From DQG towards DQG+T1+T2, one inequality at a time: HBSH⁻, (6e, 6o)

The model geometry is planar Cs, with these bond lengths in Å: B–S 1.86; B–H1 1.26; S–H2 1.37. Angles: H1–B–S 94°, H2–S–B 104°. Dihedral: H1–B–S–H2 180°. H is the Coulomb Hamiltonian of 6 electrons in the 6 natural orbitals of a ¹A′ CASSCF/cc-pVDZ solution, with 9 inner orbitals (7 a′, 2 a″) kept full. This finite model is defined by its integrals in double precision, and its lower bounds say nothing about the continuum.

Orbitals (Cs labels; main atomic weights):
1 (a′): σ(B–S); S 3p 66%, B 2p 17%
2 (a′): σ(B–H1); H1 1s 53%, B 2p 35%
3 (a′): on B; B 2s 52%, B 2p 44%
4 (a″): B 2pπ
5 (a′): σ*(B–H1); B 2p 44%, H1 1s 42%
6 (a′): σ*(B–S); B 2p 42%, S 3p 24%

The determinant Φ with occupations |222000⟩ lies at −423.3017 hartree. E is H's lowest singlet eigenvalue, in millihartree (mEh) from there, and −E will be called the correlation energy. Starting from the DQG lower bound, how much does each short violated inequality of type T1 or T2 buy?

Energy bounds are rounded outwards (lower ones down, upper ones up). The gaps and percentages that follow come from the printed numbers.

⟨H⟩ is linear in the one- and two-electron density matrices (the moments), so its minimum under conditions that every state obeys is a lower bound, here certified in interval arithmetic. The minimizing moments are called the optimum. With annihilators a, occupations n = a†a and their total N, ⟨B†B⟩ ≥ 0 for any linear combination B of monomials aa (D), a†a† (Q) or a†a (G). For aaa (T1) or a†aa (T2), the three-electron terms cancel in ⟨B†B + BB†⟩ ≥ 0. The moments are spin-invariant, and obey the sum rules ⟨X(N − 6)⟩ = ⟨XS_z⟩ = 0 for X = 1 or a†a.

Full CI (100 ¹A′ functions) gives a state Ψ with the leading weights |222000⟩ 0.945, |220200⟩ 0.037, |202020⟩ 0.0077, |022002⟩ 0.0052, |112011⟩ 0.0016, |220020⟩ 0.00055 and occupations 1.986, 1.980, 1.922, 0.075, 0.021, 0.016. Ψ proves E ≤ −42.2565 and is numerically exact, so a lower bound's gap to that is its own slack. DQG gives E ≥ −45.65, a gap of 8.0% of the correlation energy, and DQG+T1+T2 gives E ≥ −42.2794 (0.054%, in 0.6 s). Each step below finds a few monomials that expose a violation in the last optimum, imposes the condition on all their combinations (a small block of its matrix), and minimizes again. Progress is given as a share of the way from DQG to DQG+T1+T2. Moments are uncertified, and those of the DQG optimum include the occupations 1.984, 1.978, 1.914, 0.084, 0.023, 0.018.

Step 1. The optimum violates T2 on orbitals 3 [on B], 5 [σ*(B–H1)] and 6 [σ*(B–S)]. Take B₁ = a†₆↓a₅↑a₃↑ and B₂ = a†₅↓a₅↑a₃↑ (braces are anticommutators).
rounded mean of | Ψ | DQG
{B₁†, B₁} = n₃↑n₅↑(1−n₆↓) + (1−n₃↑)(1−n₅↑)n₆↓ = n₆↓ + n₃↑n₅↑ − n₃↑n₆↓ − n₅↑n₆↓ | 0.0089 | 0.0047
{B₂†, B₂} = n₃↑n₅↑(1−n₅↓) + (1−n₃↑)(1−n₅↑)n₅↓ | 0.0014 | 0.0005
{B₁†, B₂} = −[n₃↑n₅↑ − (1−n₃↑)(1−n₅↑)]a†₅↓a₆↓ = (1 − n₃↑ − n₅↑)a†₅↓a₆↓ | −0.0017 | −0.0041
In the last column the cross term's size exceeds the Cauchy–Schwarz limit √(0.0047×0.0005) = 0.0015. For B = B₁ + B₂, ⟨B†B + BB†⟩ = 0.0047 + 0.0005 − 2×0.0041 = −0.0030, against 0.0069 in Ψ. Then E ≥ −45.55, up by 0.10, and 3.0% of the way.

Step 2. The optimum violates T2 on orbitals 2 [σ(B–H1)], 3 [on B] and 5 [σ*(B–H1)]. Take B₁ = a†₅↓a₃↑a₂↑ and B₂ = a†₃↓a₅↑a₂↑.
rounded mean of | Ψ | after step 1
{B₁†, B₁} = n₂↑n₃↑(1−n₅↓) + (1−n₂↑)(1−n₃↑)n₅↓ = n₅↓ + n₂↑n₃↑ − n₂↑n₅↓ − n₃↑n₅↓ | 0.9509 | 0.9550
{B₂†, B₂} = n₂↑(1−n₃↓)n₅↑ + (1−n₂↑)n₃↓(1−n₅↑) | 0.0014 | 0.0004
{B₁†, B₂} = −[n₂↑ + (1−n₂↑)]a†₃↑a†₃↓a₅↓a₅↑ = −a†₃↑a†₃↓a₅↓a₅↑ | 0.0230 | 0.0347
In the last column the cross term's size exceeds the Cauchy–Schwarz limit √(0.9550×0.0004) = 0.0195. For B = B₁ − 19B₂, ⟨B†B + BB†⟩ = 0.9550 + 361×0.0004 − 38×0.0347 = −0.2192, against 0.5823 in Ψ. Then E ≥ −45.54, up by 0.01, and 3.3% of the way.

Step 3. The optimum violates T2 on orbitals 2 [σ(B–H1)], 4 [B 2pπ] and 5 [σ*(B–H1)]. Take B₁ = a†₅↓a₄↑a₂↑ and B₂ = a†₄↓a₅↑a₂↑.
rounded mean of | Ψ | after step 2
{B₁†, B₁} = n₂↑n₄↑(1−n₅↓) + (1−n₂↑)(1−n₄↑)n₅↓ = n₅↓ + n₂↑n₄↑ − n₂↑n₅↓ − n₄↑n₅↓ | 0.0452 | 0.0444
{B₂†, B₂} = n₂↑(1−n₄↓)n₅↑ + (1−n₂↑)n₄↓(1−n₅↑) | 0.0014 | 0.0001
{B₁†, B₂} = −[n₂↑ + (1−n₂↑)]a†₄↑a†₄↓a₅↓a₅↑ = −a†₄↑a†₄↓a₅↓a₅↑ | −0.0050 | −0.0080
In the last column the cross term's size exceeds the Cauchy–Schwarz limit √(0.0444×0.0001) = 0.0021. For B = B₁ + 4B₂, ⟨B†B + BB†⟩ = 0.0444 + 16×0.0001 − 8×0.0080 = −0.0180, against 0.0276 in Ψ. Then E ≥ −45.50, up by 0.04, and 4.5% of the way.

Step 4. The optimum violates T1 on orbitals 2 [σ(B–H1)], 3 [on B], 4 [B 2pπ] and 5 [σ*(B–H1)]. Take B₁ = a₅↑a₄↓a₃↑ and B₂ = a₅↑a₄↓a₂↑.
rounded mean of | Ψ | after step 3
{B₁†, B₁} = n₃↑n₄↓n₅↑ + (1−n₃↑)(1−n₄↓)(1−n₅↑) = 1 − n₃↑ − n₄↓ − n₅↑ + n₃↑n₄↓ + n₃↑n₅↑ + n₄↓n₅↑ | 0.0009 | 0.0006
{B₂†, B₂} = n₂↑n₄↓n₅↑ + (1−n₂↑)(1−n₄↓)(1−n₅↑) | 0.0006 | 0.0002
{B₁†, B₂} = [n₄↓n₅↑ − (1−n₄↓)(1−n₅↑)]a†₃↑a₂↑ = −(1 − n₄↓ − n₅↑)a†₃↑a₂↑ | −0.0002 | 0.0013
In the last column the cross term's size exceeds the Cauchy–Schwarz limit √(0.0006×0.0002) = 0.0003. For B = B₁ − B₂, ⟨B†B + BB†⟩ = 0.0006 + 0.0002 − 2×0.0013 = −0.0018, against 0.0019 in Ψ. Then E ≥ −45.47, up by 0.03, and 5.3% of the way.

Step 5. The optimum violates T1 on orbitals 3 [on B], 4 [B 2pπ], 5 [σ*(B–H1)] and 6 [σ*(B–S)]. Take B₁ = a₆↓a₄↑a₃↑ and B₂ = a₅↓a₄↑a₃↑.
rounded mean of | Ψ | after step 4
{B₁†, B₁} = n₃↑n₄↑n₆↓ + (1−n₃↑)(1−n₄↑)(1−n₆↓) = 1 − n₃↑ − n₄↑ − n₆↓ + n₃↑n₄↑ + n₃↑n₆↓ + n₄↑n₆↓ | 0.0010 | 0.0008
{B₂†, B₂} = n₃↑n₄↑n₅↓ + (1−n₃↑)(1−n₄↑)(1−n₅↓) | 0.0009 | 0.0001
{B₁†, B₂} = [n₃↑n₄↑ − (1−n₃↑)(1−n₄↑)]a†₆↓a₅↓ = −(1 − n₃↑ − n₄↑)a†₆↓a₅↓ | 0.0007 | 0.0011
In the last column the cross term's size exceeds the Cauchy–Schwarz limit √(0.0008×0.0001) = 0.0003. For B = B₁ − B₂, ⟨B†B + BB†⟩ = 0.0008 + 0.0001 − 2×0.0011 = −0.0013, against 0.0005 in Ψ. Then E ≥ −45.44, up by 0.03, and 6.2% of the way.

Step 6. The optimum violates T1 on orbitals 1 [σ(B–S)], 3 [on B], 4 [B 2pπ] and 6 [σ*(B–S)]. Take B₁ = a₆↑a₄↓a₃↑ and B₂ = a₆↑a₄↓a₁↑.
rounded mean of | Ψ | after step 5
{B₁†, B₁} = n₃↑n₄↓n₆↑ + (1−n₃↑)(1−n₄↓)(1−n₆↑) = 1 − n₃↑ − n₄↓ − n₆↑ + n₃↑n₄↓ + n₃↑n₆↑ + n₄↓n₆↑ | 0.0010 | 0.0010
{B₂†, B₂} = n₁↑n₄↓n₆↑ + (1−n₁↑)(1−n₄↓)(1−n₆↑) | 0.0003 | −0.0001
{B₁†, B₂} = [n₄↓n₆↑ − (1−n₄↓)(1−n₆↑)]a†₃↑a₁↑ = −(1 − n₄↓ − n₆↑)a†₃↑a₁↑ | 0.0000 | 0.0009
The last column's −0.0001 for B₂ is already impossible, and the cross term makes it worse. For B = B₁ − B₂, ⟨B†B + BB†⟩ = 0.0010 − 0.0001 − 2×0.0009 = −0.0009, against 0.0013 in Ψ. Then E ≥ −45.42, up by 0.02, and 6.8% of the way.

Step 7. The optimum violates T2 on orbitals 3 [on B], 4 [B 2pπ], 5 [σ*(B–H1)] and 6 [σ*(B–S)]. Take B₁ = a†₃↓a₅↑a₄↑, B₂ = a†₄↓a₆↑a₃↑ and B₃ = a†₆↓a₄↑a₃↑, with {B₁†, B₂} = 0.
rounded mean of | Ψ | after step 6
{B₁†, B₁} = (1−n₃↓)n₄↑n₅↑ + n₃↓(1−n₄↑)(1−n₅↑) = n₃↓ − n₃↓n₄↑ − n₃↓n₅↑ + n₄↑n₅↑ | 0.9519 | 0.9536
{B₂†, B₂} = n₃↑(1−n₄↓)n₆↑ + (1−n₃↑)n₄↓(1−n₆↑) | 0.0437 | 0.0428
{B₃†, B₃} = n₃↑n₄↑(1−n₆↓) + (1−n₃↑)(1−n₄↑)n₆↓ | 0.0011 | 0.0008
{B₁†, B₃} = [n₄↑ + (1−n₄↑)]a†₅↑a†₆↓a₃↓a₃↑ = a†₅↑a†₆↓a₃↓a₃↑ | 0.0160 | 0.0279
{B₂†, B₃} = −[n₃↑ + (1−n₃↑)]a†₆↑a†₆↓a₄↓a₄↑ = −a†₆↑a†₆↓a₄↓a₄↑ | −0.0043 | −0.0062
For B = B₁ − 3B₂ − 21B₃, the last column gives ⟨B†B + BB†⟩ = 0.9536 + 9×0.0428 + 441×0.0008 − 42×0.0279 − 126×0.0062 = −0.2614, against 0.6165 in Ψ. Then E ≥ −45.39, up by 0.03, and 7.7% of the way.

Step 8. The optimum violates T2 on orbitals 1 [σ(B–S)], 3 [on B], 5 [σ*(B–H1)] and 6 [σ*(B–S)]. Take B₁ = a†₆↓a₃↑a₁↑, B₂ = a†₅↓a₃↑a₁↑ and B₃ = a†₃↓a₆↑a₁↑.
rounded mean of | Ψ | after step 7
{B₁†, B₁} = n₁↑n₃↑(1−n₆↓) + (1−n₁↑)(1−n₃↑)n₆↓ = n₆↓ + n₁↑n₃↑ − n₁↑n₆↓ − n₃↑n₆↓ | 0.9535 | 0.9549
{B₂†, B₂} = n₁↑n₃↑(1−n₅↓) + (1−n₁↑)(1−n₃↑)n₅↓ | 0.9460 | 0.9486
{B₃†, B₃} = n₁↑(1−n₃↓)n₆↑ + (1−n₁↑)n₃↓(1−n₆↑) | 0.0011 | 0.0005
{B₁†, B₂} = −[n₁↑n₃↑ − (1−n₁↑)(1−n₃↑)]a†₅↓a₆↓ = (1 − n₁↑ − n₃↑)a†₅↓a₆↓ | −0.0013 | −0.0021
{B₁†, B₃} = −[n₁↑ + (1−n₁↑)]a†₃↑a†₃↓a₆↓a₆↑ = −a†₃↑a†₃↓a₆↓a₆↑ | 0.0207 | 0.0249
{B₂†, B₃} = [n₁↑ + (1−n₁↑)]a†₃↑a†₃↓a₆↑a₅↓ = a†₃↑a†₃↓a₆↑a₅↓ | −0.0160 | −0.0269
For B = B₁ − B₂ − 25B₃, the last column gives ⟨B†B + BB†⟩ = 0.9549 + 0.9486 + 625×0.0005 + 2×0.0021 − 50×0.0249 − 50×0.0269 = −0.3698, against 0.7546 in Ψ. Then E ≥ −45.32, up by 0.07, and 9.8% of the way.

Some later steps, taken in the same way:
step | type | the block's lowest eigenvalue | E ≥ | of the way | gap over −E
10 | T1 | −0.0010 | −45.22 | 13% | 7.0%
15 | T2 | −0.00063 | −45.03 | 18% | 6.6%
20 | T2 | −0.00056 | −44.91 | 22% | 6.3%
30 | T1 | −0.00035 | −44.70 | 28% | 5.8%
40 | T1 | −0.00033 | −44.55 | 33% | 5.4%

At step 10, withdrawing the block of step 1, 2, 3, 4, 5, 6, 7 or 8 would cost 0.02, 0.09, 0.03, 0.06, 0.01, 0.01, 0.02 or 0.07 mEh. After step 40, the whole matrices still have an eigenvalue of −0.0029 in T1 and −0.0041 in T2.